Effective mass along ∇z from the ground state's density, in a tetragonal lattice with space group P4₂/mcm

In the infinite continuum, H = −∇² + (∇²√ρ)/√ρ has ground state √ρ, where

ρ = 1 + 0.2 C₁ − 0.5 C₂
C₁ = cos x + cos y
C₂ = sin x sin y cos z

The coordinates are the phases of the reciprocal basis vectors, in which ∇² = ∂x² + ∂y² + 0.25∂z². For small k along ∇z the lowest band is φ|k|². Bound φ = m/m*, which is also a mean-field condensate's superfluid fraction at this density.

Bounds are rounded outwards (lower ones down, upper ones up). Percentages come from the printed numbers.

For periodic u, the state √ρ exp(iκ(z + u)) has energy κ²J, where J = ⟨ρ|∇(z + u)|²⟩ is a mean over the cell. The best u is exact to order κ², so φ = min J/0.25. Subdividing the cell proves 0.41 ≤ ρ ≤ 1.59, so φ ≥ 0.41. By Cauchy–Schwarz, any conserved current also gives a lower bound. A uniform one gives φ ≥ 1/⟨1/ρ⟩ ≥ 0.92, and straight streamlines (Leggett) the mean of each line's harmonic mean, φ ≥ 0.96. At fixed z, ρ averages to 1, so no u(z) improves on φ ≤ 1.

Any u has a residual r = ∇·ρ∇(z + u), and correcting it would lower J by exactly ⟨r (−∇·ρ∇)⁻¹ r⟩. Replacing ρ there by its extremes puts the minimum between J − R/0.41 and J − R/1.59, where R = ⟨r (−∇²)⁻¹ r⟩. These five waves are needed, with −∇²f = tf:

wave | t | mean square
f₁ = sin x sin y sin z | 2.25 | 1/8
f₂ = sin 2z | 1 | 1/2
f₃ = cos 2x sin 2z + cos 2y sin 2z | 5 | 1/2
f₄ = sin 2x sin y sin z + sin x sin 2y sin z | 5.25 | 1/4
f₅ = cos 2x cos 2y sin 2z | 9 | 1/8

∇z·∇C₁ = 0 and ∇z·∇C₂ = −0.25 f₁. So u = 0 has r = 0.125 f₁ and R = 0.125²×(1/8)/2.25 ≈ 0.0008681, giving 0.9915 ≤ φ ≤ 0.9979. Next vary u in f₁.

−∇·(C₁∇f₁) = (13/8) f₄
−∇·(C₂∇f₁) = (1/16) f₂ − (5/16) f₃ + (9/16) f₅

With coefficient c₁, J = 0.25 − 0.03125 c₁ + 0.28125 c₁². Near its minimum, u = 0.056 f₁ has J ≈ 0.249132 and
r = −0.001 f₁ + 0.00175 f₂ − 0.00875 f₃ − 0.0182 f₄ + 0.01575 f₅.
Then R ≈ 2.846×10⁻⁵ (its largest parts being 55% from f₄, 27% from f₃ and 12% from f₅), so 0.99625 ≤ φ ≤ 0.99646. The best u has the symmetry of ∇z·∇ρ, and all such waves up to a cutoff give:

symmetrized waves in u | J/0.25 ≤ | φ ≥ | φ ≤ | width/(1 − φ) | time
3 with t ≤ 2.25 | 0.99653 | 0.99626 | 0.99646 | 5.6% | 1 ms
8 with t ≤ 5 | 0.99650 | 0.99629 | 0.99645 | 4.5% | 0.8 ms
18 with t ≤ 9 | 0.9964094 | 0.9964009 | 0.9964073 | 0.18% | 0.9 ms
42 with t ≤ 17 | 0.99640583 | 0.99640510 | 0.99640564 | 0.015% | 2 ms
93 with t ≤ 29 | 0.99640550 | 0.99640547 | 0.99640549 | 0.00056% | 2 ms

So 1.00360747 ≤ m*/m ≤ 1.00360750. Second order in ρ − 1 gives 1 − 0.0008681/0.25, which is provably too high, by about 3.4% of 1 − φ. Along ∇x, φ lies in [0.96453, 0.96454], so that direction is heavier.

Changing the modulation gives:

ρ | second order | certified φ
1 + 0.1 C₁ − 0.25 C₂ | 0.99913 | [0.99912, 0.99913]
1 − 0.5 C₂ | 0.99653 | [0.99647, 0.99648]
1 + 0.2 C₁ | 1 | 1